Casimir inequalities for the spin-(3/2, ½, ½, ½, 3/2) Heisenberg chain of linked pentagons

Each cell n ∈ ℤ has spins aₙ, bₙ, cₙ, dₙ and fₙ of lengths 3/2, ½, ½, ½ and 3/2 (ħ = 1), and

H = Σₙ [2 (aₙ·bₙ + bₙ·dₙ + dₙ·fₙ + aₙ·cₙ + cₙ·fₙ) + 3 fₙ·aₙ₊₁].

Bound the ground-state energy per cell, e, in exact rationals by adding angular momenta.

Bounds and percentage ranges are rounded outwards (lower ends down, upper ends up), but a fraction's decimal after ≈ is rounded to the nearest. The gap and percentages come from the printed bounds.

Averaged over n, let x = ⟨aₙ·bₙ + dₙ·fₙ⟩/2, y = ⟨bₙ·dₙ⟩, z = ⟨aₙ·cₙ + cₙ·fₙ⟩/2 and u = ⟨fₙ·aₙ₊₁⟩, so that e = 4x + 2y + 4z + 3u. A block here is two groups of spins, with one coupling inside each and one between them. The pairs in a group of total length A add up to [A(A + 1) − Σs(s + 1)]/2, and groups of lengths A ≥ B have a scalar product in [−B(A + 1), AB]. A block's lowest level, averaged over its images under the lattice's symmetries, is a linear inequality on the means, and a linear program combines these.

Single bonds give x ≥ −5/4, y ≥ −3/4, z ≥ −5/4 and u ≥ −15/4, so e ≥ −5 − 3/2 − 5 − 45/4 = −91/4 = −22.75.

Blocks of three spins:
- b₁·(a₁ + d₁) ≥ −½×(2 + 1), so x + y ≥ −3/2 (the last optimum had −2).
- f₁·(d₁ + a₂) ≥ −3/2×(2 + 1), so x + u ≥ −9/2 (was −5).
- c₁·(a₁ + f₁) ≥ −½×(3 + 1), so z ≥ −1 (was −5/4).
- f₁·(c₁ + a₂) ≥ −3/2×(2 + 1), so z + u ≥ −9/2 (was −5).
Then e = 2(x + y) + 2(x + u) + 3z + (z + u) ≥ −3 − 9 − 3 − 9/2 = −39/2 = −19.5. An optimal point is x = −1, y = −1/2, z = −1, u = −7/2.

Blocks of four spins:
- f₁·(c₁ + d₁ + a₂) ≥ −3/2×(5/2 + 1), so x + z + u ≥ −21/4 (was −11/2).
Then e = 2(x + y) + 2(x + z + u) + z + (z + u) ≥ −3 − 21/2 − 1 − 9/2 = −19. An optimal point is x = −3/4, y = −3/4, z = −1, u = −7/2. Such blocks of five or six gain nothing in x, y, z and u alone.

Bring in the uncoupled p = ⟨bₙ·cₙ + cₙ·dₙ⟩/2, q = ⟨dₙ·aₙ₊₁ + fₙ·bₙ₊₁⟩/2 and r = ⟨cₙ·aₙ₊₁ + fₙ·cₙ₊₁⟩/2, which must cancel in the end:
- With c₁ + d₁ + a₂ of length ½, 3/2 or 5/2, 5 f₁·(c₁ + d₁ + a₂) + 3 (c₁·d₁ + c₁·a₂ + d₁·a₂) is at least −25/4 − 27/4 = −13, −75/4 − 9/4 = −21 or −105/4 + 21/4 = −21, so 5x + 5z + 5u + 3p + 3q + 3r ≥ −21.
- With c₁ + a₂ and d₁ + f₁ of lengths (1, 1), (1, 2), (2, 1) or (2, 2), 2 (c₁ + a₂)·(d₁ + f₁) + c₁·a₂ + 3 d₁·f₁ is at least −4 − 5/4 − 15/4 = −9, −6 − 5/4 + 9/4 = −5, −6 + 3/4 − 15/4 = −9 or −12 + 3/4 + 9/4 = −9, so 3x + 2z + 2u + 2p + 2q + r ≥ −9.
- With c₁ + f₁ and d₁ + a₂ of lengths (1, 1), (1, 2), (2, 1) or (2, 2), 2 (c₁ + f₁)·(d₁ + a₂) + 3 c₁·f₁ + d₁·a₂ is at least −4 − 15/4 − 5/4 = −9, −6 − 15/4 + 3/4 = −9, −6 + 9/4 − 5/4 = −5 or −12 + 9/4 + 3/4 = −9, so 2x + 3z + 2u + 2p + q + 2r ≥ −9.
- With b₁ + d₁ of length 0 or 1, −2 c₁·(b₁ + d₁) + b₁·d₁ is at least 0 − 3/4 = −3/4 or −1 + 1/4 = −3/4, so y − 4p ≥ −3/4.
- With c₁ + d₁ of length 0 or 1, −2 a₂·(c₁ + d₁) + 3 c₁·d₁ is at least 0 − 9/4 = −9/4 or −3 + 3/4 = −9/4, so 3p − 2q − 2r ≥ −9/4.
Then e = (2/3)(x + y) + (1/3)(5x + 5z + 5u + 3p + 3q + 3r) + (1/3)(3x + 2z + 2u + 2p + 2q + r) + (1/3)(2x + 3z + 2u + 2p + q + 2r) + (4/3)(y − 4p) + (2/3)z + (3p − 2q − 2r) ≥ −1 − 7 − 3 − 3 − 1 − 2/3 − 9/4 = −215/12 ≈ −17.9167. An optimal point is x = −13/12, y = −5/12, z = −1, u = −35/12, p = 1/12, q = 2/3, r = 7/12.

All two-group blocks of up to six among seven consecutive spins (ordered a₁, b₁, c₁, d₁, f₁, a₂, …), with 18 unknowns, give e ≥ −124/7 ≈ −17.7143 from 13 inequalities, a separate certificate that is not printed. The uncoupled p, q and r were picked with hindsight, by trying subsets of the means in this program's certificate.

From above, take products of blocks in which two groups at full length are coupled to their least total spin. The projection theorem gives the moments, and a bond between blocks has their product. Periods of 1 and 2 cells were searched.
- Single spins, repeated every two cells: point a₁, f₁, b₂, c₂, d₂ up and b₁, c₁, d₁, a₂, f₂ down. Then x = −3/4, y = 1/4, z = −3/4 and u = −9/4, so e ≤ −49/4 = −12.25.
- Pairs, repeated every cell: couple b₁ with d₁ to a singlet, so that ⟨b₁·d₁⟩ = −3/4; couple f₁ with a₂ to a singlet, so that ⟨f₁·a₂⟩ = −15/4; point c₁ up. Then x = 0, y = −3/4, z = 0 and u = −15/4, so e ≤ −51/4 = −12.75.
- Up to five spins, repeated every two cells: couple f₁ + b₂ + c₂ (spin 5/2) with d₁ + a₂ (spin 2) to total spin ½, pointing down, so that, for example, ⟨f₁·a₂⟩ = −63/20, ⟨d₁·b₂⟩ = −7/20, ⟨d₁·f₁⟩ = −21/20, ⟨fᶻ₁⟩ = −7/10, ⟨bᶻ₂⟩ = −7/30, ⟨dᶻ₁⟩ = 1/6 and ⟨aᶻ₂⟩ = 1/2; likewise f₂ + b₃ + c₃ with d₂ + a₃, pointing up. Then x = −21/20, y = 7/180, z = (−2×21/20 − 2×49/300)/4 = −91/150 and u = −63/20, so e ≤ −14399/900 ≈ −15.9989.

Numerically, locally translation-invariant density matrices on 9 spins certify e ≥ −17.128 (2 s for the best cluster tried), and a matrix-product state of bond dimension 32 certifies e ≤ −16.932 (1 s). The gap between the rational bounds −124/7 (from all two-group blocks) and −14399/900 is 1.72, about 10% of |e| ≈ 16.932. By the numerical bounds, the rational lower bound's own error is 34 to 46% of that gap.

The matrix-product state has x = −1.1158, y = 0.0105, z = −0.7822, u = −3.1206, p = 0.1833, q = 0.7322 and r = 0.5757 (uncertified). Its excess over −215/12 is the sum of each inequality's slack times its multiplier:

inequality | slack | multiplier | product
x + y ≥ −3/2 | 0.3947 | 2/3 | 0.2631
5x + 5z + 5u + 3p + 3q + 3r ≥ −21 | 0.3806 | 1/3 | 0.1269
3x + 2z + 2u + 2p + 2q + r ≥ −9 | 0.2537 | 1/3 | 0.0846
2x + 3z + 2u + 2p + q + 2r ≥ −9 | 0.4308 | 1/3 | 0.1436
y − 4p ≥ −3/4 | 0.0273 | 4/3 | 0.0364
z ≥ −1 | 0.2178 | 2/3 | 0.1452
3p − 2q − 2r ≥ −9/4 | 0.1841 | 1 | 0.1841

These products, from the rounded means, add up to 0.9839.

With coupling J on the u bonds, e = 4x + 2y + 4z + Ju. Leaving out the uncoupled pairs, the inequalities above give:

J | optimal x, y, z, u | e ≥
0 to 2 | −5/4, −1/4, −1, −3 | −19/2 − 3J
2 to 4 | −3/4, −3/4, −1, −7/2 | −17/2 − (7/2)J
4 to 8 | −3/4, −3/4, −3/4, −15/4 | −15/2 − (15/4)J